An expectation value from energy bounds for a sextic-plus-octic potential on the line

(a) A particle on the line has H = −d²/dx² + V with V = x⁸/4 + 2x⁶ (ħ²/2m = 1). E₀ is its lowest energy. Enclose ⟨x²⟩₀, the average in the eigenstate of energy E₀.
(b) As in (a), with V = x⁸/2 + 2x⁶.
(c) As in (a), with V = 9x⁸ + 2x⁶.

Bounds are rounded outwards (lower ones down, upper ones up). Gaps and percentages come from the rounded numbers as printed.

(a) The ground state has no node, so work among even states. By symmetry all formulas are written for x > 0.

If H + λO ≥ e, then E₀ + λ⟨O⟩₀ ≥ e. With an upper bound on E₀, each sign of λ bounds ⟨O⟩₀ from one side. Here O = x². Take ψ = (1 + 5x²/4)φ with φ = e^(−15x²/8), so that ψ′/φ = −75x³/16 − 5x/4. Averaging over the normalized φ², ⟨xⁿ⁺²⟩/⟨xⁿ⟩ = 2(n + 1)/15, so ⟨x²⟩ = 2/15, ⟨x⁴⟩ = 4/75, ⟨x⁶⟩ = 8/225, ⟨x⁸⟩ = 112/3375, ⟨x¹⁰⟩ = 224/5625 and ⟨x¹²⟩ = 4928/84375. Then
  norm = ⟨25x⁴/16 + 5x²/2 + 1⟩ = 1/12 + 1/3 + 1 = 17/12
  kinetic = ⟨5625x⁶/256 + 375x⁴/32 + 25x²/16⟩ = 25/32 + 5/8 + 5/24 = 155/96
  potential = ⟨25x¹²/64 + 15x¹⁰/4 + 21x⁸/4 + 2x⁶⟩ = 77/3375 + 56/375 + 196/1125 + 16/225 = 1409/3375
and E₀ ≤ (155/96 + 1409/3375)/(17/12) < 1.435. That decimal is used below.

For real W(x), integrating ‖ψ′ + Wψ‖² by parts gives H = A†A + U, with A = d/dx + W and U = V + W′ − W² (W(0) = 0 leaves no boundary term). As A†A ≥ 0, H ≥ inf U, and a number lies under U if the difference can be written with no negative term.

With λ = 2, V becomes x⁸/4 + 2x⁶ + 2x². For W = 11x³/15 + 53x/30,
  W′ = 11x²/5 + 53/30 and W² = 121x⁶/225 + 583x⁴/225 + 2809x²/900
  U = x⁸/4 + 329x⁶/225 − 583x⁴/225 + 971x²/900 + 53/30
  U − 53/30 = x⁸/4 + 329x⁶/225 − 583x⁴/225 + 971x²/900 = x²(x² − 2/3)²(x²/4 + 348/235) + (3328/10575)x²(x² − 37/32)² ≥ 0
so H + 2O ≥ 53/30 > 1.766. Hence ⟨O⟩₀ ≥ (53/30 − 1.435)/2 = 199/1200 > 0.165.

With λ = −2, V becomes x⁸/4 + 2x⁶ − 2x². For W = 9x³/8 + 3x/4,
  W′ = 27x²/8 + 3/4 and W² = 81x⁶/64 + 27x⁴/16 + 9x²/16
  U = x⁸/4 + 47x⁶/64 − 27x⁴/16 + 13x²/16 + 3/4
  U − 3/4 = x⁸/4 + 47x⁶/64 − 27x⁴/16 + 13x²/16 = x²(x² − 1)²(x²/4 + 33/56) + (289/448)x²(x² − 10/17)² ≥ 0
so H − 2O ≥ 3/4 = 0.75. Hence ⟨O⟩₀ ≤ (3/4 − 1.435)/(−2) = 137/400 < 0.343.

So 0.165 ≤ ⟨x²⟩₀ ≤ 0.343, a gap of 57% of the observable's standard deviation (0.311). Numerically (uncertified) ⟨x²⟩₀ ≈ 0.2486. On the same scale the lower bound misses it by 27%, and the upper by 30%.

(b) Take ψ = (1 + 5x²/4)φ with φ = e^(−15x²/8), so that ψ′/φ = −75x³/16 − 5x/4. Averaging over the normalized φ², ⟨xⁿ⁺²⟩/⟨xⁿ⟩ = 2(n + 1)/15, so ⟨x²⟩ = 2/15, ⟨x⁴⟩ = 4/75, ⟨x⁶⟩ = 8/225, ⟨x⁸⟩ = 112/3375, ⟨x¹⁰⟩ = 224/5625 and ⟨x¹²⟩ = 4928/84375. Then
  norm = ⟨25x⁴/16 + 5x²/2 + 1⟩ = 1/12 + 1/3 + 1 = 17/12
  kinetic = ⟨5625x⁶/256 + 375x⁴/32 + 25x²/16⟩ = 25/32 + 5/8 + 5/24 = 155/96
  potential = ⟨25x¹²/32 + 35x¹⁰/8 + 11x⁸/2 + 2x⁶⟩ = 154/3375 + 196/1125 + 616/3375 + 16/225 = 1598/3375
and E₀ ≤ (155/96 + 1598/3375)/(17/12) < 1.474. That decimal is used below.

With λ = 2, V becomes x⁸/2 + 2x⁶ + 2x². For W = 7x³/10 + 9x/5,
  W′ = 21x²/10 + 9/5 and W² = 49x⁶/100 + 63x⁴/25 + 81x²/25
  U = x⁸/2 + 151x⁶/100 − 63x⁴/25 + 43x²/50 + 9/5
  U − 4811/2700 = (x² − 2/3)²(x⁴/2 + 653x²/300 + 1/900) + (143/900)(x² − 1/3)² ≥ 0
so H + 2O ≥ 4811/2700 > 1.781. Hence ⟨O⟩₀ ≥ (4811/2700 − 1.474)/2 = 1039/6750 > 0.153.

With λ = −2, V becomes x⁸/2 + 2x⁶ − 2x². For W = 6x³/5 + 4x/5,
  W′ = 18x²/5 + 4/5 and W² = 36x⁶/25 + 48x⁴/25 + 16x²/25
  U = x⁸/2 + 14x⁶/25 − 48x⁴/25 + 24x²/25 + 4/5
  U − 4/5 = x⁸/2 + 14x⁶/25 − 48x⁴/25 + 24x²/25 = x²(x² − 1)²(x²/2 + 67/200) + (49/40)x²(x² − 5/7)² ≥ 0
so H − 2O ≥ 4/5 = 0.8. Hence ⟨O⟩₀ ≤ (4/5 − 1.474)/(−2) = 337/1000 = 0.337.

So 0.153 ≤ ⟨x²⟩₀ ≤ 0.337, a gap of 61% of the observable's standard deviation (0.300). Numerically (uncertified) ⟨x²⟩₀ ≈ 0.2406. On the same scale the lower bound misses it by 29%, and the upper by 32%.

(c) Take ψ = (1 + 3x²)φ with φ = e^(−3x²), so that ψ′/φ = −18x³. Averaging over the normalized φ², ⟨xⁿ⁺²⟩/⟨xⁿ⟩ = (n + 1)/12, so ⟨x²⟩ = 1/12, ⟨x⁴⟩ = 1/48, ⟨x⁶⟩ = 5/576, ⟨x⁸⟩ = 35/6912, ⟨x¹⁰⟩ = 35/9216 and ⟨x¹²⟩ = 385/110592. Then
  norm = ⟨9x⁴ + 6x² + 1⟩ = 3/16 + 1/2 + 1 = 27/16
  kinetic = ⟨324x⁶⟩ = 45/16
  potential = ⟨81x¹² + 72x¹⁰ + 21x⁸ + 2x⁶⟩ = 1155/4096 + 35/128 + 245/2304 + 5/288 = 8345/12288
and E₀ ≤ (45/16 + 8345/12288)/(27/16) = 42905/20736 < 2.070. That decimal is used below.

With λ = 8, V becomes 9x⁸ + 2x⁶ + 8x². For W = 3x,
  W′ = 3 and W² = 9x²
  U = 9x⁸ + 2x⁶ − x² + 3
  U − 45/16 = 9x⁸ + 2x⁶ − x² + 3/16 = 9(x⁴ + x²/9 − 1/12)² + (25/18)(x² − 3/10)² ≥ 0
so H + 8O ≥ 45/16 > 2.812. Hence ⟨O⟩₀ ≥ (45/16 − 2.07)/8 = 297/3200 > 0.092.

With λ = −8, V becomes 9x⁸ + 2x⁶ − 8x². For W = 3x³ + x/8,
  W′ = 9x² + 1/8 and W² = 9x⁶ + 3x⁴/4 + x²/64
  U = 9x⁸ − 7x⁶ − 3x⁴/4 + 63x²/64 + 1/8
  U − 1/15 = 9x⁸ − 7x⁶ − 3x⁴/4 + 63x²/64 + 7/120 = (x² − 7/12)²(9x⁴ + 3411x²/980 + 6/35) + 19x⁶/980 + 43x⁴/560 ≥ 0
so H − 8O ≥ 1/15 > 0.066. Hence ⟨O⟩₀ ≤ (1/15 − 2.07)/(−8) = 601/2400 < 0.251.

So 0.092 ≤ ⟨x²⟩₀ ≤ 0.251, a gap of 75% of the observable's standard deviation (0.211). Numerically (uncertified) ⟨x²⟩₀ ≈ 0.1710. On the same scale the lower bound misses it by 37%, and the upper by 38%.